Free energy of a spin-1/2 Heisenberg cluster of seven sites

Quantum spins a, b, c, d, e, f, g of size 1/2 have H = ΣJ S·S′ = a·d + a·e + b·d + b·e + c·d + c·e + c·f + f·g. With ħ and Boltzmann's constant 1, bound F = −T ln Z at T = 1/2.

Bounds are rounded outwards (lower ones down, upper ones up), and the gaps between them come from the printed numbers.

There are 2⁷ = 128 states. With X = S(S + 1) = 3/4, the means mₙ of Hⁿ over them are m₁ = 0, m₂ = ΣJ²XX′/3 = (8×(3/4)²)/3 = 3/2 and, with no triangles, m₃ = −ΣJ³XX′/6 = −(8×(3/4)²)/6 = −3/4. Exact integer traces give the next ones as 201/32, −285/32, 1335/32, −49329/512.

Adding angular momenta, d·(a + b + c) ≥ −5/4, e·(a + b + c) ≥ −5/4 and f·(c + g) ≥ −1, so H ≥ −7/2. Parallel spins give the ceiling 2.

Z/128 is the mean over the spectrum of φ(x) = exp(−2x), whose derivatives alternate in sign. A Gauss, Radau or Lobatto rule replaces the spectrum by a few weighted nodes with the same first K moments. It fixes none, one or both of those two ends as nodes, and the others are the roots of an orthogonal polynomial. By Hermite's remainder it overestimates Z if it has a node at −7/2, and otherwise underestimates it.
K = 2: Radau gives (6/55) φ(−7/2) + (49/55) φ(3/7) ≈ 119.6 + 0.4, so F ≥ −4.820.
   Radau gives (8/11) φ(−3/4) + (3/11) φ(2) ≈ 3.259 + 0.005, so F ≤ −3.017.
K = 3: Lobatto gives (42/781) φ(−7/2) + 0.7499 φ(−3/11) + (54/275) φ(2) ≈ 58.97 + 1.29 + 0.004, so F ≥ −4.476.
   Gauss, from the roots of 2x² + x − 3, gives (2/5) φ(−3/2) + (3/5) φ(1) ≈ 8.034 + 0.081, so F ≤ −3.472.
K = 4: Radau, from the roots of 96x² − 43x − 105, gives (78/2443) φ(−7/2) + 0.5332 φ(−0.8456) + 0.4349 φ(1.293) ≈ 35.013 + 2.893 + 0.033, so F ≥ −4.245.
   Radau, from the roots of 112x² + 212x − 51, gives 0.20225 φ(−2.1088) + 0.6552 φ(0.2159) + (117/821) φ(2) ≈ 13.73 + 0.43 + 0.003, so F ≤ −3.751.
K = 5: Lobatto, from the roots of 3088x² + 2696x − 2265, gives 0.02092 φ(−7/2) + 0.3194 φ(−1.398) + 0.5421 φ(0.5247) + 0.1176 φ(2) ≈ 22.94 + 5.23 + 0.19 + 0.002, so F ≥ −4.099.
   Gauss, from the roots of 208x³ + 264x² − 739x − 240, gives 0.11674 φ(−2.5041) + 0.5795 φ(−0.3002) + 0.3038 φ(1.535) ≈ 17.47 + 1.06 + 0.01, so F ≤ −3.885.
K = 6: Radau, from the roots of x³ − 0.1058x² − 2.937x + 0.3501, gives 0.01665 φ(−7/2) + 0.2205 φ(−1.720) + 0.5445 φ(0.1193) + 0.2183 φ(1.707) ≈ 18.26 + 6.88 + 0.43 + 0.01, so F ≥ −4.047.
   Radau, from the roots of 32064x³ + 97808x² − 5816x − 63003, gives 0.061413 φ(−2.876) + 0.3924 φ(−0.9184) + 0.44204 φ(0.7439) + 0.10410 φ(2) ≈ 19.33 + 2.46 + 0.10 + 0.002, so F ≤ −3.969.

Twenty traces took <0.01 s. Gaps are relative to −T ln 128 − F, which is 1.58 at the last row's midpoint, and some odd K are skipped.
K | F ≥ | F ≤ | gap
6 | −4.047 | −3.969 | 4.9%
7 | −4.021 | −3.994 | 1.7%
8 | −4.0129 | −4.0053 | 0.48%
9 | −4.0106 | −4.0085 | 0.13%
10 | −4.00978 | −4.00929 | 0.031%
12 | −4.009479 | −4.009457 | 0.0014%
14 | −4.00946388 | −4.00946331 | 3.6×10⁻⁵%
For the lower bound at K = 6, the bond-by-bond floor −6 gives −4.570, and the floor −3.40 from a certified diagonalization gives −4.036.

The susceptibility has χT = tr M²e^(−H/T)/Z, with M = ΣSᶻ. The same rules bound that trace, on the spectrum weighted by M², and it is divided by the opposite bound on Z. The mean of M² over all states is ΣX/3 = 7/4, that of M²H is (2/9)ΣJXX′ = 1, and higher powers of H give 23/8, 89/32, 1235/128, 1033/128. With K = 12:
T | F ≥ | F ≤ | χT ≥ | χT ≤
2 | −10.107 | −10.106 | 1.288 | 1.289
1 | −5.686 | −5.685 | 0.920 | 0.921
1/2 | −4.010 | −4.009 | 0.490 | 0.491
1/4 | −3.586 | −3.583 | 0.272 | 0.282
1/8 | −3.51 | −3.47 | 0.19 | 0.35